Raising a lower bound a few operators at a time: 5 electrons in 6 orbitals of the radical [Li][N][Li] with its Li1–N–Li3 angle at 135°

The radical Li₂N (SMILES [Li][N][Li], with its heavy atoms numbered from the left), with its Li1–N–Li3 angle set to 135°. It lies in the yz plane. Bond lengths in Å: Li1–N, N–Li3 1.70. We keep 5 electrons in 6 localized ROHF/cc-pVDZ orbitals of the doublet, and freeze the other 8. Filled in the mean field: 1 = py(N), 2 = πx(Li1–N–Li3). Half filled: 3 = pz(N). Empty: 4 = πx*(Li1–N), 5 = πx*(N–Li3), 6 = σ*(N–Li3).

Let a_p and b_p remove an up and a down electron from orbital p, and E_pq = a_p†a_q + b_p†b_q. Then H = Σ h_pq E_pq + ½ Σ (pq|rs) (E_pq E_rs − δ_qr E_ps) is defined by these rounded integrals, with h_pq = h_qp and (pq|rs) = (qp|rs) = (rs|pq). Any others are set to zero. That can drop small repulsion integrals, apart from their mean field, which we add to h. With that and the rounding, this H is only a model of the active space. Energies are in millihartree.
h11 = −2270, h22 = −2046, h33 = −2213, h44 = −1006, h55 = −1006, h66 = −1106, h16 = 300, h24 = 389, h25 = −389, h36 = 6, h45 = 176
(11|11) = 574, (11|22) = 469, (11|33) = 512, (11|44) = 247, (11|55) = 247, (11|66) = 317, (22|22) = 466, (22|33) = 462, (22|44) = 244, (22|55) = 244, (22|66) = 289, (33|33) = 560, (33|44) = 242, (33|55) = 242, (33|66) = 304, (44|44) = 223, (44|55) = 151, (44|66) = 169, (55|55) = 223, (55|66) = 219, (66|66) = 260
(12|12) = 26, (13|13) = 28, (14|14) = 7, (15|15) = 7, (16|16) = 44, (23|23) = 24, (24|24) = 47, (25|25) = 47, (26|26) = 15, (34|34) = 5, (35|35) = 5, (36|36) = 13, (45|45) = 12, (46|46) = 3, (56|56) = 25
(11|16) = −93, (11|24) = −101, (11|25) = 101, (11|45) = −46, (22|16) = −66, (22|24) = −97, (22|25) = 97, (22|36) = −4, (22|45) = −47, (33|16) = −80, (33|24) = −100, (33|25) = 100, (33|36) = −6, (33|45) = −48, (44|16) = −24, (44|24) = −9, (44|25) = 38, (44|36) = −2, (44|45) = −9, (55|16) = −8, (55|24) = −38, (55|25) = 9, (55|36) = −5, (55|45) = −9, (66|13) = 4, (66|16) = −24, (66|24) = −51, (66|25) = 25, (66|36) = −2, (66|45) = −17
(12|14) = −7, (12|15) = 7, (12|26) = −2, (12|46) = 2, (12|56) = −9, (13|36) = −5, (14|46) = −2, (14|56) = 6, (15|26) = −7, (15|56) = 6, (16|24) = 26, (16|25) = −34, (16|45) = 16, (23|26) = −2, (23|34) = −8, (23|35) = 8, (24|25) = −33, (24|45) = 20, (25|45) = −20, (26|46) = −3, (26|56) = −11, (34|35) = −4, (35|56) = −2, (46|56) = −2

E₀ is the lowest energy of this finite-basis H for 5 electrons with total spin 1/2. ⟨H⟩ is linear in the moments γ_pq = ⟨E_pq⟩ and Γ(pq|rs) = ⟨E_pq E_rs⟩ − δ_qr γ_ps, the spin-free one- and two-electron reduced density matrices (RDMs). As H is real, we can take the state to be real, with γ_pq = γ_qp and Γ(pq|rs) = Γ(rs|pq) = Γ(qp|sr). Minimizing ⟨H⟩ over all values of the moments that meet a chosen set of necessary conditions is a semidefinite program, and gives a lower bound (the variational 2-RDM method, or bootstrap).

Our operators are the excitations E_pq, the triplet excitations M_pq = √6 b_p†a_q, the singlet pairs S_pq = b_q a_p + b_p a_q, the triplet pairs T_pq = √6 a_q a_p, the hole pairs S† and T†, and c_p = √2 a_p and c†. The square roots only clear fractions. Averaging a state over all directions of its spin leaves γ and Γ unchanged, so we always do so, for trial states too. Then γ and Γ determine the averages of our operators' products. Normal ordering gives
⟨S_pq†S_rs⟩ = Γ(pr|qs) + Γ(ps|qr)
⟨T_pq†T_rs⟩ = Γ(pr|qs) − Γ(ps|qr)
For holes, add 2δ_pq w_rs + 2δ_rs w_pq − δ_ps w_rq − δ_rq w_ps to each Γ(pq|rs), where w = δ − γ.

The N-representability conditions that we impose are:
- Sum rules, two for the number of electrons and one for the total spin: Σ γ_pp = 5, Σ_r Γ(pq|rr) = 4γ_pq and Σ Γ(pq|qp) = −4.
- Box bounds: 0 ≤ γ_pp ≤ 2, 0 ≤ Γ(pp|qq) ≤ 4, and any other γ is within ±1 and Γ within ±2.
- ⟨A†A⟩ ≥ 0 for each single operator A above.
- The square O†O has ⟨O†O⟩ ≥ 0 for every real combination O of the operators in a chosen basis, so that their moment matrix ⟨A†B⟩ is positive semidefinite. It has a block for each type of operator, and the constant 1 counts as type E. Complete blocks give the P (S, T), Q (S†, T†) and G (E, M) conditions.

This H is small enough to diagonalize, so we do that first. To make a trial state, we take the main kets of the exact lowest state, and optimize and round their amplitudes. This trial state, which we don't normalize, gives an upper bound. In its kets, pq creates the singlet pair a_p†b_q† + a_q†b_p†, pp creates a_p†b_p†, and a lone p creates a_p†.
ψ = 100|11 22 3⟩ − 9|11 44 3⟩ − 9|11 55 3⟩ + 7|11 45 3⟩ − 6|11 34 2⟩ + 6|11 35 2⟩ − 4|22 66 3⟩ − 3|16 24 3⟩ + 3|16 25 3⟩ − 2|11 66 3⟩ − 2|22 36 1⟩ − |12 56 3⟩ + |16 44 3⟩ − |16 45 3⟩ + |16 55 3⟩ − |25 66 3⟩
Its energy is U ≈ −6109.706, and its correlation energy, counted from its first ket, is 25. The orbitals hold 1.99, 1.93, 1.00, 0.04, 0.04 and 0.01 electrons, each rounded separately. By the gap we mean U minus the lower bound, and by a gain or loss a rise or fall of the lower bound. We also solve with complete blocks beforehand, and use that bound and E₀ to judge our progress and decide when to stop.

We start with these operators in the basis:
Complete blocks: E, M, S†
The bound is then −6116.74.

At each step we look for single operators or small groups that would rule out the current minimizer, and shortlist them, mainly by cheap estimates that use ψ. We try each candidate by solving again, and keep the one that raises the bound most per operator. Those that we show or work through are picked afterwards: the winner, and a sample that favours large gains and violations. Choices are made before rounding, and ties or very near ties are broken arbitrarily. Gains, losses and computed bounds follow from the rounded gaps, so a very small gain or loss shows as zero. Moments, matrix entries, weights and other diagnostics are each rounded from unrounded values, so they can disagree in the last digits, or show as zero when small. Numbers are computed in floating point unless they are called proved. Proved bounds are rounded outwards, and the windows between them come from the printed numbers, as do percentages. By the minimizer we mean the optimal moments, taken near their analytic centre if they aren't unique.

The dual solution is a certificate: it writes ⟨H⟩ as the bound plus nonnegative terms, such as weighted squares. A term's slack is its value in ψ, so the slacks add up to the gap and show where the bound, or ψ, falls short. In a tight certificate, an operator's square can therefore have a large weight only if the operator nearly annihilates ψ. A certificate's split into squares isn't unique, so squares that we quote in different places can come from different splits. If a square averages to −v at the minimizer, forcing it up to zero should raise the bound by about kv²/2, where k is its stiffness. A new operator often gains more than that, since it allows other squares too. One extra solve gives the stiffness of every square: 1/k = gᵀ(∇²Φ)⁻¹g, where g is the gradient of that average with respect to the independent moments, and Φ = −μ Σ log det is the interior-point solver's barrier, summed over the blocks and scalar inequalities, at the central path's point with μ = gap/200.

Step 1. The gap is 7.03. We try 13 candidates, and show 7.
(a) The minimizer has Γ(44|44) = 0 (0.016 in ψ), Γ(22|45) = 0.033 (−0.01 in ψ; coefficient −94 in ⟨H⟩, counting every term with this moment), Γ(24|44) = −0.013 (−0.006 in ψ; coefficient −18 in ⟨H⟩), Γ(22|44) = 0.005, Γ(22|55) = 0.01, Γ(24|42) = 0.005, Γ(24|52) = −0.027, Γ(24|54) = 0.011 and Γ(25|52) = 0.01. For O = S44 + 0.7 S24 − 0.5 S25,
⟨O†O⟩ = 2Γ(44|44) + 0.49[Γ(22|44) + Γ(24|42)] + 0.25[Γ(22|55) + Γ(25|52)] + 2.8Γ(24|44) − 2Γ(24|54) − 0.7[Γ(22|45) + Γ(24|52)] = 0.000 + 0.005 + 0.005 − 0.036 − 0.022 − 0.004 = −0.052, against 0.017 in ψ.
Adding S24, S25 and S44 would give the enlarged matrix the lowest eigenvalue −0.030, whose eigenvector's square has stiffness 760, which suggests a gain of 0.34. They gain 0.70.
(b) The minimizer has Γ(24|24) = −0.23 (−0.17 in ψ; coefficient 47 in ⟨H⟩) and Γ(22|22) = 1.83. For O = S44 + 0.1 S22,
⟨O†O⟩ = 2Γ(44|44) + 0.02Γ(22|22) + 0.4Γ(24|24) = 0.000 + 0.037 − 0.092 = −0.055, against 0.0014 in ψ.
Adding S22 and S44 would give eigenvalue −0.055 and stiffness 830, so we expect 1.3. They gain 1.26.
(c) The minimizer has Γ(36|36) = −0.076 (0.00 in ψ; coefficient 13 in ⟨H⟩), Γ(33|33) = 0.11 and Γ(66|66) = 0.009. For O = S66 + 0.5 S33,
⟨O†O⟩ = 2Γ(66|66) + 0.5Γ(33|33) + 2Γ(36|36) = 0.018 + 0.055 − 0.152 = −0.079, against 0.0084 in ψ.
Adding S33 and S66 would give eigenvalue −0.062 and stiffness 79, so we expect 0.15. They gain 0.20.
Gains from other candidates: S22, S44 and S55 → 1.51; S24 and S44 → 0.44; S24 and S55 → 0.18; T24 and T25 → 0.47.
We keep S22 and S44. To see why S44 and S22 go together, note that S44|11 44 3⟩ = S22|11 22 3⟩. These kets have amplitudes −9 and 100 in ψ, so they cancel in S44 + 0.09 S22. Its square averages to 0.0010 in ψ, against 0.032 for S44 alone. The new certificate has S22 in the square of S44 + 0.09 S22, with weight 36, and its cross terms with S22 supply 14 of the coefficient 47 of Γ(24|24) in ⟨H⟩.

Step 2. The gap is 5.77. We try 16 candidates, and show 7.
Slack in each block or other part of the certificate, leaving out any that rounds to zero: single operators 0.5, E 2.2, M 1.5, S 0.1, S† 1.5.
(a) The minimizer has Γ(22|45) = 0.026 (−0.01 in ψ; coefficient −94 in ⟨H⟩), Γ(24|52) = −0.022 (−0.001 in ψ; coefficient −66 in ⟨H⟩), Γ(22|44) = 0.00, Γ(22|55) = 0.01, Γ(24|42) = 0.00 and Γ(25|52) = 0.01. For O = T24 − T25,
⟨O†O⟩ = [Γ(22|44) − Γ(24|42)] + [Γ(22|55) − Γ(25|52)] − 2[Γ(22|45) − Γ(24|52)] = 0.000 + 0.000 − 0.096 = −0.096, against 0.042 in ψ.
Adding T24 and T25 would give eigenvalue −0.048 and stiffness 260, so we expect 0.30. They gain 0.36.
(b) The minimizer has Γ(36|36) = −0.075 (0.00 in ψ; coefficient 13 in ⟨H⟩), Γ(33|33) = 0.11 and Γ(66|66) = 0.007. For O = S66 + 0.5 S33,
⟨O†O⟩ = 2Γ(66|66) + 0.5Γ(33|33) + 2Γ(36|36) = 0.014 + 0.055 − 0.150 = −0.081, against 0.0084 in ψ.
Adding S33 and S66 would give eigenvalue −0.082 and stiffness 56, so we expect 0.19. They gain 0.30, and separately they gain 0.03 and 0.01.
(c) The minimizer has Γ(55|55) = 0.005 (0.016 in ψ), Γ(25|25) = −0.21 (−0.17 in ψ; coefficient 47 in ⟨H⟩) and Γ(22|22) = 1.83. For O = S55 + 0.1 S22,
⟨O†O⟩ = 2Γ(55|55) + 0.02Γ(22|22) + 0.4Γ(25|25) = 0.010 + 0.037 − 0.084 = −0.037, against 0.0014 in ψ.
Adding S55 would give eigenvalue −0.038 and stiffness 520, so we expect 0.38. It gains 0.25.
Gains from other candidates: S11 → 0.06; S24 → 0.19; S33, S55 and S66 → 0.67; S45 → 0.01.
We keep S55, which takes a singlet pair from πx*(N–Li3). Note that S55|11 55 3⟩ = S22|11 22 3⟩. These kets have amplitudes −9 and 100 in ψ, so they cancel in S55 + 0.09 S22. Its square averages to 0.0010 in ψ, against 0.032 for S55 alone. The new certificate has S55 in the square of S55 + 0.11 S22 + 0.04 S44, with weight 13, and its cross terms with S55 supply 2.2 of the coefficient 12 of Γ(45|45) in ⟨H⟩.

Step 3. The gap is 5.52. We try 14 candidates, and show 8.
(a) The minimizer has Γ(36|36) = −0.071 (0.00 in ψ; coefficient 13 in ⟨H⟩), Γ(11|11) = 1.93, Γ(13|13) = 0.00, Γ(16|16) = −0.11, Γ(33|33) = 0.10 and Γ(66|66) = 0.007. For O = S66 + 0.5 S33 + 0.1 S11,
⟨O†O⟩ = 2Γ(66|66) + 0.5Γ(33|33) + 0.02Γ(11|11) + 2Γ(36|36) + 0.4Γ(16|16) + 0.2Γ(13|13) = 0.014 + 0.050 + 0.039 − 0.142 − 0.044 + 0.000 = −0.083, against 0.018 in ψ.
Adding S11, S33 and S66 would give eigenvalue −0.11 and stiffness 54, so we expect 0.33. They gain 0.66, and separately they gain 0.08, 0.05 and 0.08.
(b) The minimizer has Γ(45|55) = −0.021 (−0.012 in ψ; coefficient −18 in ⟨H⟩), Γ(44|55) = 0.008, Γ(45|54) = 0.005 and Γ(55|55) = 0.020. For O = S45 + 0.7 S55,
⟨O†O⟩ = [Γ(44|55) + Γ(45|54)] + 0.98Γ(55|55) + 2.8Γ(45|55) = 0.013 + 0.020 − 0.059 = −0.026, against 0.0003 in ψ.
Adding S45 would give eigenvalue −0.019 and stiffness 440, so we expect 0.08. It gains 0.11.
(c) The minimizer has Γ(24|44) = −0.0105 (−0.006 in ψ; coefficient −18 in ⟨H⟩), Γ(22|44) = 0.003 (0.010 in ψ), Γ(22|22) = 1.85, Γ(22|24) = 0.050, Γ(24|24) = −0.179, Γ(24|42) = 0.003 and Γ(44|44) = 0.0173. For O = S44 + 0.9 S24 + 0.1 S22,
⟨O†O⟩ = 2Γ(44|44) + 0.81[Γ(22|44) + Γ(24|42)] + 0.02Γ(22|22) + 3.6Γ(24|44) + 0.4Γ(24|24) + 0.36Γ(22|24) = 0.0346 + 0.0049 + 0.0370 − 0.0378 − 0.0716 + 0.0180 = −0.0149, against 0.0072 in ψ.
Adding S24 would give eigenvalue −0.011 and stiffness 1100, so we expect 0.07. It gains 0.14.
Gains from other candidates: S11 → 0.08; S25 → 0.07; S33 and S66 → 0.42; T14, T15 and T26 → 0.24; T24 and T25 → 0.27.
We keep S11, S33 and S66. Note that S66|22 66 3⟩ = S11|11 22 3⟩. These kets have amplitudes −4 and 100 in ψ, so they cancel in S66 + 0.04 S11. Its square averages to 0.0027 in ψ, against 0.0084 for S66 alone. The new certificate has S11 in the square of S66 + 0.86 S44 + 0.62 S55 + 0.08 S11 + …, with weight 9.1, and its cross terms with S11 supply 2.5 of the coefficient 7 of Γ(14|14) in ⟨H⟩.

Step 4. The gap is 4.86. We try 13 candidates, and show 7.
Terms with most slack, taking at most one from each block: the square of E16 − 0.74 E25 + 0.74 E55 + 0.56 E44 + … with weight 89 has 0.9; the square of S23† − 0.12 S34† + 0.1 S35† − 0.04 S15† + … with weight 30 has 0.8; the square of M25 − 0.99 M24 − 0.84 M16 + 0.48 M66 + … with weight 13 has 0.44.
The minimizer has Γ(25|55) = 0.0123 (0.006 in ψ; coefficient 18 in ⟨H⟩), Γ(25|25) = −0.189 (−0.171 in ψ; coefficient 47 in ⟨H⟩), Γ(22|22) = 1.85, Γ(22|25) = −0.078, Γ(22|55) = 0.009, Γ(25|52) = 0.009 and Γ(55|55) = 0.0199. For O = S55 − 0.6 S25 + 0.08 S22,
⟨O†O⟩ = 2Γ(55|55) + 0.36[Γ(22|55) + Γ(25|52)] + 0.0128Γ(22|22) − 2.4Γ(25|55) + 0.32Γ(25|25) − 0.192Γ(22|25) = 0.0398 + 0.0065 + 0.0237 − 0.0295 − 0.0605 + 0.0150 = −0.0050, against 0.0011 in ψ.
Adding S25 would give eigenvalue −0.0055 and stiffness 1500, so we expect 0.02. It gains 0.06.
Other candidates:
add | lowest eigenvector of the enlarged matrix | eigenvalue −v | eigenvector's square in ψ | k | kv²/2 | gain
S24 | 0.7 S24 + 0.6 S44 − 0.3 S66 + 0.2 S55 + … | −0.012 | 0.0015 | 1100 | 0.08 | 0.14
S45 | 0.8 S45 − 0.3 S66 − 0.3 S33 + 0.3 S55 + … | −0.037 | 0.0009 | 120 | 0.08 | 0.16
T16, T25 | 0.7 T16 − 0.7 T25 | −0.0086 | 0.0063 | 2000 | 0.07 | 0.16
T24, T25 | 0.7 T24 − 0.7 T25 | −0.036 | 0.021 | 290 | 0.19 | 0.22
T13†, T16†, T36† | T13† + 0.06 T16† − 0.025 T36† | −0.0020 | 0.020 | 4900 | 0.01 | 0.01
T13†, T36† | T13† − 0.03 T36† | −0.0018 | 0.020 | 5400 | 0.01 | 0.01
We keep S45, which takes a singlet pair from πx*(Li1–N) and πx*(N–Li3). The operator S45 + S55 takes an electron from the combination of orbitals φ4 + φ5 (where φ_p is orbital p), which holds only 0.001 electrons. So its square averages to only 0.0015 in ψ, against 0.019 for S45 alone. The new certificate has S45 in the square of S44 + 0.76 S45 − 0.72 S66 + 0.45 S55 − 0.17 S33 + …, with weight 7.3, and its cross terms with S45 supply −3.8 of the coefficient −8 of Γ(34|35) in ⟨H⟩.

Step 5. The gap is 4.70. We try 14 candidates, and show 8.
(a) The minimizer has Γ(12|56) = 0.034 (0.019 in ψ; coefficient −18 in ⟨H⟩), Γ(16|52) = −0.041 (−0.027 in ψ; coefficient −68 in ⟨H⟩), Γ(11|55) = 0.082, Γ(15|51) = −0.046, Γ(22|66) = 0.017 and Γ(26|62) = −0.013. For O = T26 − 0.5 T15,
⟨O†O⟩ = [Γ(22|66) − Γ(26|62)] + 0.25[Γ(11|55) − Γ(15|51)] − [Γ(12|56) − Γ(16|52)] = 0.0300 + 0.0320 − 0.0750 = −0.0130, against 0.0068 in ψ.
Adding T15 and T26 would give eigenvalue −0.011 and stiffness 1800, so we expect 0.11. They gain 0.17.
(b) The minimizer has Γ(24|44) = −0.0120 (−0.006 in ψ; coefficient −18 in ⟨H⟩), Γ(22|44) = 0.002 (0.010 in ψ), Γ(22|22) = 1.84, Γ(22|24) = 0.051, Γ(24|24) = −0.177, Γ(24|42) = 0.002 and Γ(44|44) = 0.018. For O = S24 + S44 + 0.1 S22,
⟨O†O⟩ = [Γ(22|44) + Γ(24|42)] + 2Γ(44|44) + 0.02Γ(22|22) + 4Γ(24|44) + 0.4Γ(22|24) + 0.4Γ(24|24) = 0.004 + 0.036 + 0.037 − 0.048 + 0.020 − 0.071 = −0.022, against 0.0089 in ψ.
Adding S24 would give eigenvalue −0.015 and stiffness 1200, so we expect 0.14. It gains 0.25.
(c) The minimizer has Γ(22|45) = 0.010 (−0.011 in ψ; coefficient −94 in ⟨H⟩), Γ(24|52) = −0.014 (−0.001 in ψ; coefficient −66 in ⟨H⟩), Γ(22|55) = 0.008 and Γ(25|52) = 0.008. For O = T24 − T25,
⟨O†O⟩ = [Γ(22|44) − Γ(24|42)] + [Γ(22|55) − Γ(25|52)] − 2[Γ(22|45) − Γ(24|52)] = 0.000 + 0.000 − 0.048 = −0.048, against 0.042 in ψ.
Adding T24 and T25 would give eigenvalue −0.023 and stiffness 250, so we expect 0.07. They gain 0.14.
Gains from other candidates: S36 → 0.01; T16 and T25 → 0.21; T24 and T45 → 0.03; T26 and T56 → 0.04; T13† and T36† → 0.01.
We keep S24, which takes a singlet pair from πx(Li1–N–Li3) and πx*(Li1–N). Since S24 takes an electron from the nearly empty πx*(Li1–N), it nearly annihilates ψ, and its square averages to only 0.010 there. The new certificate has S24 in the square of S44 + 0.64 S24 + 0.2 S45 + 0.16 S55 + …, with weight 25, and its cross terms with S24 supply 6.3 of the coefficient 40 of Γ(24|45) in ⟨H⟩.

Step 6. The gap is 4.45. We try 14 candidates, and show 8.
(a) The minimizer has Γ(16|25) = 0.167 (0.13 in ψ; coefficient −68 in ⟨H⟩), Γ(55|66) = 0 (0.006 in ψ), Γ(15|26) = −0.012 (−0.037 in ψ; coefficient −14 in ⟨H⟩), Γ(11|22) = 3.74, Γ(12|21) = −1.86 and Γ(56|65) = 0. For O = S56 − 0.1 S12,
⟨O†O⟩ = [Γ(55|66) + Γ(56|65)] + 0.01[Γ(11|22) + Γ(12|21)] − 0.2[Γ(15|26) + Γ(16|25)] = 0.0000 + 0.0188 − 0.0310 = −0.0122, against 0.0058 in ψ.
Adding S12 and S56 would give eigenvalue −0.013 and stiffness 5500, so we expect 0.46. They gain 0.33, though neither helps alone.
(b) The minimizer has γ33 = 1.04 (1.00 in ψ). For A = T13† and B = T36†,
⟨A†A⟩ = 6 − 3γ11 − 3γ33 + Γ(11|33) − Γ(13|31) = 0
⟨A†B⟩ = 3γ16 + Γ(13|36) − Γ(16|33) = 0.070, ⟨B†B⟩ = 6 − 3γ33 − 3γ66 + Γ(33|66) − Γ(36|63) = 2.85
So O = A − 0.02B has ⟨O†O⟩ = −0.0017, against 0.020 in ψ.
Adding T13† and T36† would give eigenvalue −0.0017 and stiffness 3700, so we expect 0.01. They gain 0.02.
(c) The minimizer has Γ(25|55) = 0.0120 (0.006 in ψ; coefficient 18 in ⟨H⟩), Γ(45|45) = 0.0193 (0.016 in ψ; coefficient 12 in ⟨H⟩), Γ(22|55) = 0.008, Γ(24|54) = 0.0072, Γ(25|52) = 0.008, Γ(44|44) = 0.0188 and Γ(55|55) = 0.0201. For O = S55 − 0.7 S25 − 0.7 S44,
⟨O†O⟩ = 2Γ(55|55) + 0.49[Γ(22|55) + Γ(25|52)] + 0.98Γ(44|44) − 2.8Γ(25|55) − 2.8Γ(45|45) + 1.96Γ(24|54) = 0.0402 + 0.0078 + 0.0184 − 0.0336 − 0.0540 + 0.0141 = −0.0071, against 0.0038 in ψ.
Adding S25 would give eigenvalue −0.0042 and stiffness 2000, so we expect 0.02. It gains 0.05.
Gains from other candidates: S36 → 0.02; T15 and T26 → 0.19; T16 and T25 → 0.24; T24 and T25 → 0.20; T13†, T16† and T36† → 0.02.
We keep S12 and S56. Note that S56|16 25 3⟩ = S12|11 22 3⟩ and S56|12 56 3⟩ = −2 S12|11 22 3⟩. In ψ, |16 25 3⟩, |12 56 3⟩ and |11 22 3⟩ have amplitudes 3, −1 and 100, so they cancel in S56 − 0.05 S12. Its square averages to 0.00075 in ψ, against 0.0053 for S56 alone. The new certificate has S12 in the square of S56 − 0.07 S12, with weight 41, and its cross terms with S12 supply −5.9 of the coefficient −14 of Γ(15|26) in ⟨H⟩.

Step 7. The gap is 4.12. We try 35 candidates, and show 12.
(a) The minimizer has Γ(12|65) = 0.009 (0.002 in ψ; coefficient −18 in ⟨H⟩) and Γ(25|52) = 0.008 (0.001 in ψ; coefficient 47 in ⟨H⟩). For A = T16 and B = T25,
⟨A†A⟩ = Γ(11|66) − Γ(16|61) = 0
⟨A†B⟩ = Γ(12|65) − Γ(15|62) = 0.0069, ⟨B†B⟩ = Γ(22|55) − Γ(25|52) = 0
So O = A − B has ⟨O†O⟩ = −0.014, against 0.013 in ψ.
Adding T16 and T25 would give eigenvalue −0.0069 and stiffness 3300, so we expect 0.08. They gain 0.18.
(b) The minimizer has Γ(12|56) = 0.031 (0.019 in ψ; coefficient −18 in ⟨H⟩), Γ(16|52) = −0.039 (−0.027 in ψ; coefficient −68 in ⟨H⟩), Γ(11|55) = 0.080, Γ(15|51) = −0.045, Γ(22|66) = 0.015 and Γ(26|62) = −0.011. For O = T26 − 0.5 T15,
⟨O†O⟩ = [Γ(22|66) − Γ(26|62)] + 0.25[Γ(11|55) − Γ(15|51)] − [Γ(12|56) − Γ(16|52)] = 0.0260 + 0.0313 − 0.0700 = −0.0127, against 0.0068 in ψ.
Adding T15 and T26 would give eigenvalue −0.0094 and stiffness 2200, so we expect 0.10. They gain 0.16.
(c) The minimizer has Γ(22|45) = 0.000 (−0.011 in ψ; coefficient −94 in ⟨H⟩), Γ(24|52) = −0.009 (−0.001 in ψ; coefficient −66 in ⟨H⟩), Γ(22|44) = 0.004, Γ(22|55) = 0.008, Γ(24|42) = 0.004 and Γ(25|52) = 0.008. For O = T24 − T25,
⟨O†O⟩ = [Γ(22|44) − Γ(24|42)] + [Γ(22|55) − Γ(25|52)] − 2[Γ(22|45) − Γ(24|52)] = 0.0000 + 0.0000 − 0.0180 = −0.0180, against 0.042 in ψ.
Adding T24 and T25 would give eigenvalue −0.0090 and stiffness 380, so we expect 0.02. They gain 0.08.
Gains from other candidates: S14 → 0.04; S15 → 0.04; S35 → 0.01; S46 → 0.03; T24 and T36 → 0.01; T24 and T45 → 0.00; T46 and T56 → 0.02; T13†, T16† and T36† → 0.01; T13† and T36† → 0.01.
We keep T16 and T25. Since T25 takes an electron from the nearly empty πx*(N–Li3), it nearly annihilates ψ, and its square averages to only 0.011 there. The new certificate has T25 in the square of T16 − 0.58 T25, with weight 35.

With 12 operators added, the bound is −6113.65 and the gap is 3.94. We stop here, because little is left to gain in this way.

To judge what completing one block would gain, we can add up kv²/2 over the negative eigenvectors that it would have at the last minimizer:
block | lowest eigenvalue | Σ kv²/2 | gain
S | −0.0076 | 0.03 | 0.15
T | −0.017 | 0.22 | 0.42
T† | −0.0022 | <0.01 | 0.00
Completing every block, which gives all of P, Q and G, would leave a gap of 3.30. Adding the T1 and T2 conditions as well, ⟨O†O + OO†⟩ ≥ 0 for every cubic O, would leave 0.794.

To see which of the first 6 choices still matter, we take each out of the final basis in turn:
operators | gain when added | loss if removed now
S22, S44 | 1.26 | 2.14
S55 | 0.25 | 0.83
S11, S33, S66 | 0.66 | 0.97
S45 | 0.16 | 0.32
S24 | 0.25 | 0.27
S12, S56 | 0.33 | 0.27

The sum-of-squares certificate for the conditions that we chose, rounded to rational numbers and verified in exact arithmetic, proves E₀ ≥ −6113.66. These are some of its main squares:
weight | operator | slack
147 | E16 + 0.37 E55 + 0.3 E44 − 0.23 E25 + … | 0.49
74 | E25 − 0.56 E55 − 0.51 E66 − 0.39 E44 + … | 0.26
63 | E24 + 0.31 E55 + 0.23 E66 + 0.2 E54 + … | 0.09
32 | S44 + 0.46 S24 + 0.24 S45 + 0.07 S22 + … | 0.04
27 | M24 − 0.29 M44 + 0.18 M54 + 0.15 M22 + … | 0.11
24 | M25 + 0.28 M55 + 0.2 M66 − 0.17 M22 + … | 0.15

With the trial state, we have proved −6113.66 ≤ E₀ ≤ −6109.70, a window of 3.96, or 16% of ψ's correlation energy. Our earlier diagonalization gave E₀ ≈ −6110.16, so the lower bound is off by 3.50 and the upper by 0.46.